LiH³⁺ at a bond length of 0.4 in a magnetic field of 40, m = −1: a lower bound from the local energy, built term by term

An electron moves around two fixed nuclei on the z axis: A, of charge 3, at z = −0.2, and B, of charge 1, at z = 0.2. Its distances are a from A, b from B and ρ from the axis. A magnetic field of strength 40 is parallel to z. In the symmetric gauge, and with spin left out, it adds 40²/8 times the squared distance from the axis, and 40/2 times the angular momentum about it. E is the lowest level with angular momentum −1 about the z axis. In atomic units, without the constant Coulomb energy between A and B,
  H = −∇²/2 + V, with V = −3/a − 1/b − 20 + 200ρ².
A large variational calculation gives E ≈ 10.2967 (computed), and the continuum for this symmetry starts at 20. The task is to prove a lower bound without a basis set.

Use the prolate spheroidal coordinates λ = 5(a + b)/2 and μ = 5(a − b)/2, and let p = λ² − μ², so that λ ≥ 1, −1 ≤ μ ≤ 1 and V = 8(1 − μ²)(λ² − 1) − 20 − 20λ/p + 10μ/p. The lowest state is unique and has no nodes beyond those that its symmetry forces, so it is χ times a function of λ and μ, where χ = x − iy. As ∇²χ = 0, ∇²(χf) = χΔf, where Δf = ∇²f + 2∇χ·∇f/χ. Then
  |∇λ|² = 25(λ² − 1)/p, |∇μ|² = 25(1 − μ²)/p, ∇λ·∇μ = 0, Δλ = 100λ/p, Δμ = −100μ/p.

The local energy of φ = χ exp(−S) is
  W = Hφ/φ = V + ΔS/2 − |∇S|²/2.
For any state ψ of this form, integration by parts gives ⟨ψ|H − W|ψ⟩ = ∫|∇ψ − ψ∇φ/φ|²/2 ≥ 0, so E ≥ inf W (Barta's inequality). Here S must be finite inside the region. It may have cusps, but no kink across a surface, which would add a delta function to W. W is concave in the coefficients of S, so optimizing them is a convex problem with one constraint for each configuration, and only a few constraints are active. Adding a multiple of f to S changes W at the rate Δf/2 − ∇S·∇f. It can raise the best bound by at most its coefficient times the sum of these rates, weighted by the active constraints' Lagrange multipliers. Limits are for ε → 0⁺. Where W diverges, the constraint is that its leading coefficient is not negative, and the rates are those of that coefficient. The rates use the printed coefficients. Multipliers and optimized values are only computed. The multipliers add up to 1, apart from those where W diverges, and negligible ones are left out. “Proved” means that W ≥ the bound, with its denominators cleared, was verified rigorously for all configurations by Bernstein subdivision. Proved bounds are rounded down, and the gaps and their percentages come from the bounds and E as printed.

Start with S = αλ + βμ, for which
  W = −25α²(λ² − 1)/(2p) − 25β²(1 − μ²)/(2p) + 8(1 − μ²)(λ² − 1) − 20 + 10(5α − 2)λ/p + 10(1 − 5β)μ/p.
With β = 0.2 and α = 0.4, E ≥ −22 is proved, which leaves a gap of 32 to the computed E.
At the optimum, the active constraints are:
  (1) λ = 1/ε + 1, μ = 1 (far away, on the axis, on the side of B): W → −25α²/2 − 20, multiplier 0.46
  (2) λ = 3, μ = −1 (on the axis, 0.40 from A): W = −25α²/2 + 75α/4 + 25β/4 − 115/4, multiplier 0.27
  (3) λ = 3, μ = 1 (on the axis, 0.40 from B): W = −25α²/2 + 75α/4 − 25β/4 − 105/4, multiplier 0.27
Constraint (2) lies on μ = −1, where
  W = −25α²/2 − 20 + 10(5β − 1)/(λ² − 1) + 10(5α − 2)λ/(λ² − 1).

Each new term comes from a scan of simple ones, with constants sized from the variational wave function. Every candidate in turn is added, with all the coefficients roughly optimized, and one is picked by how much of the gap it closes, with a penalty for a long Δf. The other candidates shown are sampled afterwards, favouring those that gain, but leaving out any that beat it or nearly tie. Pairs of the candidates shown are tried too, though some may be skipped. A pair is kept only if it looks clearly better than those tried that include the term picked and have no tiny coefficient. The search also tries dropping a term that it added earlier, or changing any constant in it. These tries are reported only when they are adopted.

Round 1. About 60 candidates are tried for a term γf, including these:
  f = ln(1.2 − μ²), Δf = (50(5μ² − 1)/(1.2 − μ²) + 100(μ⁴ − μ²)/(1.2 − μ²)²)/p.
  f = ln(10 + λ²μ²), Δf = −50(λ²μ² − 10)/(10 + λ²μ²)².
  f = λμ⁴, Δf = 300λ(μ² − 2μ⁴)/p.
  f = λ(1 − μ²)(λ² − 1)/(1 + λ), Δf = −50(1 + λ − 4λ² − μ² + 3λμ²)/(λ² − μ²).
With all the coefficients optimized again:
  f | rates at (1), (2), (3) | weighted sum | best γ | bound
  ln(1.2 − μ²) | 0, 63, 63 | 34 | no gain (meaning under about 1% of what is left to gain)
  ln(10 + λ²μ²) | 0, −3.1, −3.1 | −1.7 | no gain
  λμ⁴ | −10, −66, −66 | −40 | −1.3 | −20
  λ(1 − μ²)(λ² − 1)/(1 + λ) | 100, 75, 75 | 87 | 0.39 | 8
Keep λ(1 − μ²)(λ² − 1)/(1 + λ), so that S = αλ + βμ + γλ(1 − μ²)(λ² − 1)/(1 + λ).
With γ = 0.386, β = 0.2 and α = 0.63, E ≥ 8 is proved, which leaves a gap of 2.3.
At the optimum, the active constraints are:
  (1) λ = 2.4, μ = −1 (on the axis, 0.28 from A): multiplier 0.46
  (2) λ = 2.4, μ = 1 (on the axis, 0.28 from B): multiplier 0.43
  (3) λ = 4.4, μ = −0.1 (0.86 from A): multiplier 0.11
Constraint (2) lies on μ = 1, where
  W = −25α²/2 − 20 + 100γλ/(1 + λ) + 10(1 − 5β)/(λ² − 1) + 10(5α − 2)λ/(λ² − 1).

Round 2. About 60 candidates are tried for a term δf, including these:
  f = ln(λ² + μ²), Δf = 50(2 + 3λ² + 3μ²)/(λ² + μ²)².
  f = μ², Δf = 50(1 − 5μ²)/p.
  f = λμ², Δf = 50(λ − 3λμ²)/p.
  f = (1 − μ²)(λ² − 1)/λ², Δf = 50(3/λ⁴ + 2/λ² − 3μ²/λ⁴ − 1 − 6μ²/λ² + 5μ²)/p.
  f = μ²/(5 + λ), Δf = (50(1 − 5μ²)/(5 + λ) − 100λμ²/(5 + λ)² + 50μ²(λ² − 1)/(5 + λ)³)/p.
With all the coefficients optimized again:
  f | rates at (1), (2), (3) | weighted sum | best δ | bound
  ln(λ² + μ²) | 1.0, 1.0, −35 | −3.0 | −0.023 | 8.15
  μ² | −21, −21, 1.6 | −19 | −0.048 | 8.74
  λμ² | −41, −41, 6.2 | −36 | −0.031 | 8.92
  (1 − μ²)(λ² − 1)/λ² | 17, 17, −3.4 | 15 | 0.12 | 9.11
  μ²/(5 + λ) | −3.0, −3.0, 0.18 | −2.7 | −0.32 | 8.68
Keep (1 − μ²)(λ² − 1)/λ², so that S = αλ + βμ + γλ(1 − μ²)(λ² − 1)/(1 + λ) + δ(1 − μ²)(λ² − 1)/λ².
With δ = 0.12, γ = 0.395, β = 0.26 and α = 0.53, E ≥ 9.06 is proved, which leaves a gap of 1.2.
At the optimum, the active constraints are:
  (1) λ = 2.05, μ = −0.61 (0.29 from A): multiplier 0.84
  (2) λ = 2.24, μ = 1 (on the axis, 0.25 from B): multiplier 0.15
  (3) λ = 6, μ = 0 (in the midplane): multiplier 0.01

Round 3. About 60 candidates are tried for a term ηf, including these:
  f = μ⁵, Δf = 500(μ³ − 2μ⁵)/p.
  f = λμ³, Δf = 50λ(3μ − 7μ³)/p.
  f = λμ².
  f = ln(2 + λ), Δf = (100λ/(2 + λ) − 25(λ² − 1)/(2 + λ)²)/p.
One more from the sample is left out, because its weighted sum of rates is unreliable.
With all the coefficients optimized again:
  f | rates at (1), (2), (3) | weighted sum | best η | bound
  μ⁵ | −7.8, −62, 0 | −16 | −0.021 | 9.36
  λμ³ | −10, −69, 0 | −19 | −0.021 | 9.34
  λμ² | 2.6, −41, 4.2 | −3.9 | −0.035 | 9.23
  ln(2 + λ) | −0.82, 2.8, −14 | −0.41 | −0.91 | 9.45
Keep ln(2 + λ), so that S = αλ + βμ + γλ(1 − μ²)(λ² − 1)/(1 + λ) + δ(1 − μ²)(λ² − 1)/λ² + η ln(2 + λ).
With η = −0.9, δ = 0.13, γ = 0.381, β = 0.25 and α = 0.787, E ≥ 9.41 is proved, which leaves a gap of 0.89.

So far, S = 0.787λ + 0.25μ + 0.381λ(1 − μ²)(λ² − 1)/(1 + λ) + 0.13(1 − μ²)(λ² − 1)/λ² − 0.9 ln(2 + λ)
gives E ≥ 9.41. The gap is 2.7% of the first one, and 9.1% of the binding energy. Optimized, all the terms give 9.45, and leaving out one that was added earlier would give:
  without λ(1 − μ²)(λ² − 1)/(1 + λ): −20
  without (1 − μ²)(λ² − 1)/λ²: 8.1

The search went further. Those steps are left out, as each gained little or was not proved, but they did lead to a better bound. The best one proved is E ≥ 9.54, which leaves a gap of 0.76, and comes from
  S = 0.8094λ + 0.294μ + 0.3798λ(1 − μ²)(λ² − 1)/(1 + λ) + 0.163(1 − μ²)(λ² − 1)/λ² − ln(2 + λ) + 0.17/(2 + μ).